Temple's inequality for a hindered plane rotor

(a) A plane rotor has H = −d²/dθ² + V with V = −(1/10) cos θ − (1/5) cos 2θ, on 2π-periodic functions and in units of its rotational constant. E₀ is its lowest energy. Enclose E₀ from the mean and variance of H in simple states, with a proved bound on the next level.
(b) As in (a), with V = −(1/5) cos θ − (1/5) cos 2θ.
(c) As in (a), with V = −(1/2) cos θ − (1/5) cos 2θ.

Bounds are rounded outwards (lower ones down, upper ones up), and energy variances are rounded up. Gaps and percentages come from the rounded numbers as printed.

(a) The ground state has no node, so work among states even in θ. With c = cos θ ∈ [−1, 1], V = −2c²/5 − c/10 + 1/5.

Let E₁ be the next level in this sector. Without V, level n is n². Since
  V + 3/10 = −2c²/5 − c/10 + 1/2 = (1 − c)(2c/5 + 1/2) ≥ 0
min–max gives E₁ ≥ 1 − 3/10 = 7/10.

If E₁ ≥ ρ, then (H − E₀)(H − ρ) ≥ 0, so a state of mean energy η < ρ and variance σ² gives Temple's bounds η − σ²/(ρ − η) ≤ E₀ ≤ η. Take ρ = 7/10.

For ψ = 1, (H − 1/5)ψ = −2c²/5 − c/10. Averaging over the normalized measure, ⟨cⁿ⁺²⟩/⟨cⁿ⟩ = (n + 1)/(n + 2) and odd moments vanish, so ⟨c²⟩ = 1/2 and ⟨c⁴⟩ = 3/8. Then
  (ψ, (H − 1/5)ψ) = ⟨−2c²/5 − c/10⟩ = −1/5
  ‖(H − 1/5)ψ‖² = ⟨4c⁴/25 + 2c³/25 + c²/100⟩ = 3/50 + 1/200 = 13/200
so η = 1/5 − 1/5 = 0 and σ² = 13/200 − (1/5)² = 1/40. Thus E₀ ≥ −(1/40)/(7/10) = −1/28 > −0.036.

So −0.036 ≤ E₀ ≤ 0.000, a gap of 12% of the zero-point energy (0.289). Numerically (uncertified) E₀ ≈ −0.0108. On the same scale the lower bound misses it by 8.7%, and the upper by 3.7%. With the numerical E₁ ≈ 0.9038 for ρ, this state would give about −0.0277 (uncertified).

(b) With c = cos θ ∈ [−1, 1], V = −2c²/5 − c/5 + 1/5.

Without V, level n is n². Since
  V + 2/5 = −2c²/5 − c/5 + 3/5 = (1 − c)(2c/5 + 3/5) ≥ 0
min–max gives E₁ ≥ 1 − 2/5 = 3/5.

Take ρ = 3/5.

For ψ = 1, (H − 1/5)ψ = −2c²/5 − c/5. Averaging over the normalized measure, ⟨cⁿ⁺²⟩/⟨cⁿ⟩ = (n + 1)/(n + 2) and odd moments vanish, so ⟨c²⟩ = 1/2 and ⟨c⁴⟩ = 3/8. Then
  (ψ, (H − 1/5)ψ) = ⟨−2c²/5 − c/5⟩ = −1/5
  ‖(H − 1/5)ψ‖² = ⟨4c⁴/25 + 4c³/25 + c²/25⟩ = 3/50 + 1/50 = 2/25
so η = 1/5 − 1/5 = 0 and σ² = 2/25 − (1/5)² = 1/25. Thus E₀ ≥ −(1/25)/(3/5) = −1/15 > −0.06667.

For ψ = 1 + c/4 + c²/8, Hψ = −c⁴/20 − c³/8 + 3c²/40 + c/10 − 1/20. With ⟨c⁶⟩ = 5/16 and ⟨c⁸⟩ = 35/128 as well,
  ‖ψ‖² = ⟨c⁴/64 + c³/16 + 5c²/16 + c/2 + 1⟩ = 3/512 + 5/32 + 1 = 595/512
  (ψ, Hψ) = ⟨−c⁶/160 − 9c⁵/320 − 23c⁴/320 − 3c³/32 + 3c²/32 + 7c/80 − 1/20⟩ = −1/512 − 69/2560 + 3/64 − 1/20 = −41/1280
  ‖Hψ‖² = ⟨c⁸/400 + c⁷/80 + 13c⁶/1600 − 23c⁵/800 − 23c⁴/1600 + 11c³/400 + c²/400 − c/100 + 1/400⟩ = 7/10240 + 13/5120 − 69/12800 + 1/800 + 1/400 = 81/51200
so η = (−41/1280)/(595/512) = −82/2975 and σ² = (81/51200)/(595/512) − (82/2975)² < 0.000602. Thus E₀ ≥ −82/2975 − 0.000602/(3/5 + 82/2975) > −0.02853.

So −0.02853 ≤ E₀ ≤ −0.02756, a gap of 0.26% of the zero-point energy (0.372). Numerically (uncertified) E₀ ≈ −0.027712. On the same scale the lower bounds −0.06667 and −0.02853 miss it by 10% and 0.22%, and the upper bounds 0.00000 and −0.02756 by 7.4% and 0.041%. With the numerical E₁ ≈ 0.9185 for ρ, the last state would give about −0.028199 (uncertified).

(c) With c = cos θ ∈ [−1, 1], V = −2c²/5 − c/2 + 1/5.

Without V, level n is n². Since
  V + 7/10 = −2c²/5 − c/2 + 9/10 = (1 − c)(2c/5 + 9/10) ≥ 0
min–max gives E₁ ≥ 1 − 7/10 = 3/10.

Take ρ = 3/10.

For ψ = 1 + c/2, Hψ = −c³/5 − 13c²/20 + c/10 + 1/5. Averaging over the normalized measure, ⟨cⁿ⁺²⟩/⟨cⁿ⟩ = (n + 1)/(n + 2) and odd moments vanish, so ⟨c²⟩ = 1/2, ⟨c⁴⟩ = 3/8 and ⟨c⁶⟩ = 5/16. Then
  ‖ψ‖² = ⟨c²/4 + c + 1⟩ = 1/8 + 1 = 9/8
  (ψ, Hψ) = ⟨−c⁴/10 − 21c³/40 − 3c²/5 + c/5 + 1/5⟩ = −3/80 − 3/10 + 1/5 = −11/80
  ‖Hψ‖² = ⟨c⁶/25 + 13c⁵/50 + 153c⁴/400 − 21c³/100 − c²/4 + c/25 + 1/25⟩ = 1/80 + 459/3200 − 1/8 + 1/25 = 227/3200
so η = (−11/80)/(9/8) = −11/90 and σ² = (227/3200)/(9/8) − (11/90)² < 0.0482. Thus E₀ ≥ −11/90 − 0.0482/(3/10 + 11/90) > −0.2364.

For ψ = 1 + c/2 + c²/6, Hψ = −c⁴/15 − 17c³/60 + c²/20 + c/10 − 2/15. With ⟨c⁸⟩ = 35/128 as well,
  ‖ψ‖² = ⟨c⁴/36 + c³/6 + 7c²/12 + c + 1⟩ = 1/96 + 7/24 + 1 = 125/96
  (ψ, Hψ) = ⟨−c⁶/90 − 29c⁵/360 − c⁴/5 − 29c³/120 + 7c²/90 + c/30 − 2/15⟩ = −1/288 − 3/40 + 7/180 − 2/15 = −83/480
  ‖Hψ‖² = ⟨c⁸/225 + 17c⁷/450 + 53c⁶/720 − c⁵/24 − 131c⁴/3600 + 77c³/900 − c²/300 − 2c/75 + 4/225⟩ = 7/5760 + 53/2304 − 131/9600 − 1/600 + 4/225 = 1537/57600
so η = (−83/480)/(125/96) = −83/625 and σ² = (1537/57600)/(125/96) − (83/625)² < 0.00286. Thus E₀ ≥ −83/625 − 0.00286/(3/10 + 83/625) > −0.1395.

So −0.1395 ≤ E₀ ≤ −0.1328, a gap of 1.2% of the zero-point energy (0.566). Numerically (uncertified) E₀ ≈ −0.13382. On the same scale the lower bounds −0.2364 and −0.1395 miss it by 18% and 1.0%, and the upper bounds −0.1222 and −0.1328 by 2.1% and 0.18%. With the numerical E₁ ≈ 1.009 for ρ, the last state would give about −0.13530 (uncertified).